Ground state of 12 particles with the Coulomb repulsion 1/r on an oblate spheroid

12 identical classical particles lie on the spheroid ρ² + (z/0.5)² = 1 (ρ is the distance from the z axis). Each of the 66 pairs adds v = 1/r, with r the straight-line distance. Enclose the lowest energy E₀ over all configurations.

Bounds, including the cost of any other n, are rounded outwards (lower ones down, upper ones up). Gaps come from the printed bounds.

The tangent in r² at r = 1.48 gives v ≥ 1.0135 − 0.15424r² (rounded outwards). All points lie in a ball of squared radius 1, so Σ_pairs r² ≤ 144, and E₀ ≥ 44.6. A regular 12-gon at ρ = 1 has the distances 0.518, 1, 1.414, 1.732, 1.932, 2. Unrounded, they give v = 1.932, 1.000, 0.7071, 0.5774, 0.5176, 0.5000, so E₀ ≤ 59.81.

The best of 600 numerical descents (point group D10h), with its particles grouped by place on the meridian, and with distances and energies from the unrounded positions:
particles | ρ | z | azimuths φ (°) | nearest r | Σv within
1 | 0 | 0.5 | – | 1 | 0
10 | 1 | 0 | 0 36 72 108 144 180 216 252 288 324 | 0.618 | 38.6245
1 | 0 | −0.5 | – | 1 | 0
Pairs between rows add 8.9443 (1 with 2), 1.0000 (1 with 3), 8.9443 (2 with 3). The total, verified and rounded up, gives E₀ ≤ 57.5131.

Let K(x, x′) = Σ_m K_m(s, s′) cos m(φ − φ′), s being the place on the meridian. If each K_m is a positive semidefinite form in a few functions of s, then Σ_ij K, with i = j included, is a sum of squares. Subtracting it and sharing the one-body terms among the pairs gives E₀ ≥ 66 min [v − 2K(x, x′) + W(x) + W(x′)] with W = −K(x, x)/11. With functions adapted to the trial configuration above, a semidefinite program picks K at sampled positions, and the minimum is then bounded rigorously on small cells that cover all positions. Its dual, the relaxed optimum, is a pair distribution that no configuration need have. The table gives its (uncertified) particle count and mean z in zones cut midway between the rows above. Gaps are relative to 12a|v′(a)| = 19.4, with a = 0.618 the median nearest distance.
functions for m = 0, 1, … | relaxed optimum | lower bound | gap | seconds
4 1 1 | 0.01 at 0.48, 11.98 at ≈0, 0.01 at −0.48 | 50.68 | 35% | 5.3
5 2 1 1 1 | 0.82 at 0.49, 10.39 at ≈0, 0.79 at −0.49 | 55.67 | 9.5% | 4.7
6 4 3 2 2 1 1 | 1.07 at 0.49, 9.86 at ≈0, 1.07 at −0.49 | 57.273 | 1.2% | 7.1
8 6 5 4 3 3 2 2 1 1 | 1 at 0.5, 10 at ≈0, 1 at −0.5 | 57.5058 | 0.038% | 6.6

A harmonic costs nothing on a thin ring where its own sum vanishes. On the trial's largest row, the unrounded angles give Σ_ij cos m(φ − φ′) = 0 for m = 1 to 9. Most of the best kernel's gap of 0.0073 is lost in passing from sampled positions to whole cells.

The number n of particles with |z| < 0.5 cos(3π/16) ≈ 0.416 is 10 in the trial and 10 in the best kernel's relaxed optimum. Once n is fixed, pairs with two, one or no particles there can have separate minima. For n = 10 a new kernel gives 45 × 0.8720514 + 20 × 0.8700938 + 1 × 0.8555691 ≥ 57.4997. One more kernel is made for n = 0 to 9 together and one for n = 11 to 12 together (25 s in all), and each n takes the best bound from any kernel, the earlier ones included:
n | E, at least
0 to 7 | 58.0534
8 | 57.8208
9 | 57.6121
10 | 57.5058
11 | 57.6197
12 | 57.7011
Every ground state thus has n = 10, and any other n costs at least 0.099 more. In all, 57.5058 ≤ E₀ ≤ 57.5131, a gap of 0.038% against the tangent's 67%.